Casimir inequalities for a spin-(1, 1, ½, ½) Heisenberg strip with four sites, one triangle and one pendant spin per cell

Each cell n ∈ ℤ has spins aₙ, bₙ, cₙ and dₙ of lengths 1, 1, ½ and ½ (ħ = 1), and

H = Σₙ [2 (aₙ·bₙ + aₙ·cₙ + bₙ·cₙ + cₙ·cₙ₊₁) + 3 cₙ·dₙ].

Bound the ground-state energy per cell, e, in exact rationals by adding angular momenta.

Bounds and percentage ranges are rounded outwards (lower ends down, upper ends up). The gap and percentages come from the printed bounds.

Averaged over n, let x = ⟨aₙ·bₙ⟩, y = ⟨aₙ·cₙ + bₙ·cₙ⟩/2, z = ⟨cₙ·dₙ⟩ and u = ⟨cₙ·cₙ₊₁⟩, so that e = 2x + 4y + 3z + 2u. A block here is two groups of spins, with one coupling inside each and one between them. The pairs in a group of total length A add up to [A(A + 1) − Σs(s + 1)]/2, and groups of lengths A ≥ B have a scalar product in [−B(A + 1), AB]. A block's lowest level, averaged over its images under the lattice's symmetries, is a linear inequality on the means, and a linear program combines these.

Single bonds give x ≥ −2, y ≥ −1, z ≥ −3/4 and u ≥ −3/4, so e ≥ −4 − 4 − 9/4 − 3/2 = −47/4 = −11.75.

Blocks of three spins:
- (a₁ + b₁ + c₁)² ≥ 3/4 (spin ½ or more) puts its three pairs' sum at or above (3/4 − 2×2 − 3/4)/2, so x + 2y ≥ −2 (the last optimum had −4).
- c₁·(d₁ + c₂) ≥ −½×(1 + 1), so z + u ≥ −1 (was −3/2).
Then e = 2(x + 2y) + z + 2(z + u) ≥ −4 − 3/4 − 2 = −27/4 = −6.75. An optimal point is x = −1, y = −1/2, z = −3/4, u = −1/4. Such blocks of four, five or six gain nothing in x, y, z and u alone.

All two-group blocks of up to six among nine consecutive spins (ordered a₁, b₁, c₁, d₁, a₂, …), with 18 unknowns, stay at −27/4.

From above, take products of blocks in which two groups at full length are coupled to their least total spin. The projection theorem gives the moments, and a bond between blocks has their product. Periods of 1 and 2 cells were searched.
- Single spins, repeated every two cells: point a₁, c₁, a₂, d₂ up and b₁, d₁, b₂, c₂ down. Then x = −1, y = (−2×1/2 + 2×1/2)/4 = 0, z = −1/4 and u = −1/4, so e ≤ −13/4 = −3.25.
- Pairs, repeated every cell: couple a₁ with b₁ to a singlet, so that ⟨a₁·b₁⟩ = −2; couple c₁ with d₁ to a singlet, so that ⟨c₁·d₁⟩ = −3/4. Then x = −2, y = 0, z = −3/4 and u = 0, so e ≤ −25/4 = −6.25.
- Up to five spins: nothing lower was found.

Numerically, locally translation-invariant density matrices on 9 spins certify e ≥ −6.417 (1 s for the best cluster tried), and a matrix-product state of bond dimension 32 certifies e ≤ −6.392 (2 s). The gap between the rational bounds −27/4 and −25/4 is 0.500, about 7.8% of |e| ≈ 6.392. By the numerical bounds, the rational lower bound's own error is 66 to 72% of that gap.

The matrix-product state has x = −2.000, y = 0.000, z = −0.699 and u = −0.148 (uncertified). Its excess over −27/4 is the sum of each inequality's slack times its multiplier:

inequality | slack | multiplier | product
x + 2y ≥ −2 | 0.000 | 2 | 0.000
z ≥ −3/4 | 0.051 | 1 | 0.051
z + u ≥ −1 | 0.153 | 2 | 0.306

These products, from the rounded means, add up to 0.357.

With coupling J on the x, y and u bonds, e = Jx + 2Jy + 3z + Ju. Other blocks then matter too:
- c₂·(c₁ + d₂ + c₃) ≥ −½×(3/2 + 1), so z + 2u ≥ −5/4.
- c₂·(c₁ + c₃) ≥ −½×(1 + 1), so u ≥ −1/2.

J | optimal x, y, z, u | e ≥
0 to 6 | −2, 0, −3/4, −1/4 | −9/4 − (9/4)J
6 to 12 | −2, 0, −1/4, −1/2 | −3/4 − (5/2)J